Diffusion coefficient of an exclusion process with neighbour-dependent hopping

Each site of an infinite chain is empty (0) or holds a particle (1). Strings of adjacent sites change at these rates:
0100 ⇌ 0010: 1 both ways
0101 ⇌ 0011: 10 both ways
1100 ⇌ 1010: 10 both ways
In equilibrium the sites are independent, and 0, 1 have probabilities 3/4, 1/4. Particles are conserved, so there is no gap: if nothing else is conserved, hydrodynamics predicts that a wave of small wave number k relaxes at the rate Dk². Bound the Green–Kubo coefficient D.

Bounds are rounded outwards (lower ones down, upper ones up). Percentages come from the printed bounds, and the one after “at least” is rounded down.

The density is 1/4, and the particle number's variance per site is χ = 3/16. By the Varadhan–Spohn formula, Dχ is the infimum of ΣPc(d + δG)². The sum is over the forward moves, of probability P, rate c and particle displacement d, and δG is the change in any weighted count G of local patterns. G = 0 gives Dχ ≤ (27/256) + (9/256)(10) + (9/256)(10) = 207/256, so D ≤ 69/16.

Upper bounds. Let N count a pattern, with * for any site. Scaling one count optimally removes b²/A, where b = ΣPc·d·δG and A = ΣPc·δG². For G = N(1*11) − N(11*1), the flux Pc, in units of 1/65536, splits by (d, δG) as (1, −1): 18900, (1, 0): 31635, (1, 1): 2430, (1, 2): 27. The distinct gains from a pattern of up to 4 sites that contains no 0, alone or less its mirror image:
G | b | A | D ≤
N(1*11) | −513/4096 | 351/2048 | 3.825
N(1*11) − N(11*1) | −513/2048 | 0.3271 | 3.290

Lower bounds. Take other reversible rates a, of either sign, on the same moves, such that forward minus backward rates in a window equal h(window less its last site) − h(window less its first). Then ΣPa·δG = 0 for every G, and Cauchy–Schwarz gives Dχ ≥ (ΣPad)²/Σ(Pa²/c).
With each rule padded to 4 sites, take a = 2 for 0100→0010, 1 for 0101→0011, 1 for 1100→1010. Then h = 2[*1*] − [*11] + [1*1] − [11*], where brackets test a pattern. So Dχ ≥ (9/32)²/(549/1280), and D ≥ 60/61.
With each rule padded to 6 sites, take a = 1 for 001000→000100, 2 for 001001→000101, 2 for 101000→100100, 3 for 101001→100101, 1 for 001010→000110, 1 for 001011→000111, 2 for 101010→100110, 2 for 101011→100111, 1 for 011000→010100, 2 for 011001→010101, 1 for 111000→110100, 2 for 111001→110101. Then h = [**1**] + [**1*1] − [**111] − [*1**1] + [*1*1*] + [*1*11] − [*111*] − [1**1*] + [1*1**] + [11*1*] − [111**]. So Dχ ≥ (63/256)²/(2961/10240), and D ≥ 105/94.

Optimizing over all patterns, or all such rates, within a window:
sites | independent choices of a | D ≥ | D ≤ | seconds
2 | – | – | 4.313 | <0.01
3 | – | – | 4.313 | <0.01
4 | 1 | 0.9836 | 3.290 | <0.01
5 | – | – | 3.289 | 0.01
6 | 2 | 1.118 | 3.195 | 0.02
7 | – | – | 3.177 | 0.1
8 | 5 | 2.813 | 3.141 | 0.5
10 | 14 | 2.864 | – | 1

So 2.864 ≤ D ≤ 3.141, a width of 8.8% of the upper bound. The uncorrelated estimate G = 0 is too high by at least 37%. With the same rates at other densities (a on 8 sites, G on 7):
density | bound from G = 0 | D ≥ | D ≤
1/28 | 1.619 | 1.576 | 1.579
1/10 | 2.610 | 2.308 | 2.342
1/2 | 5.250 | 2.264 | 3.257
3/4 | 3.813 | 2.384 | 2.699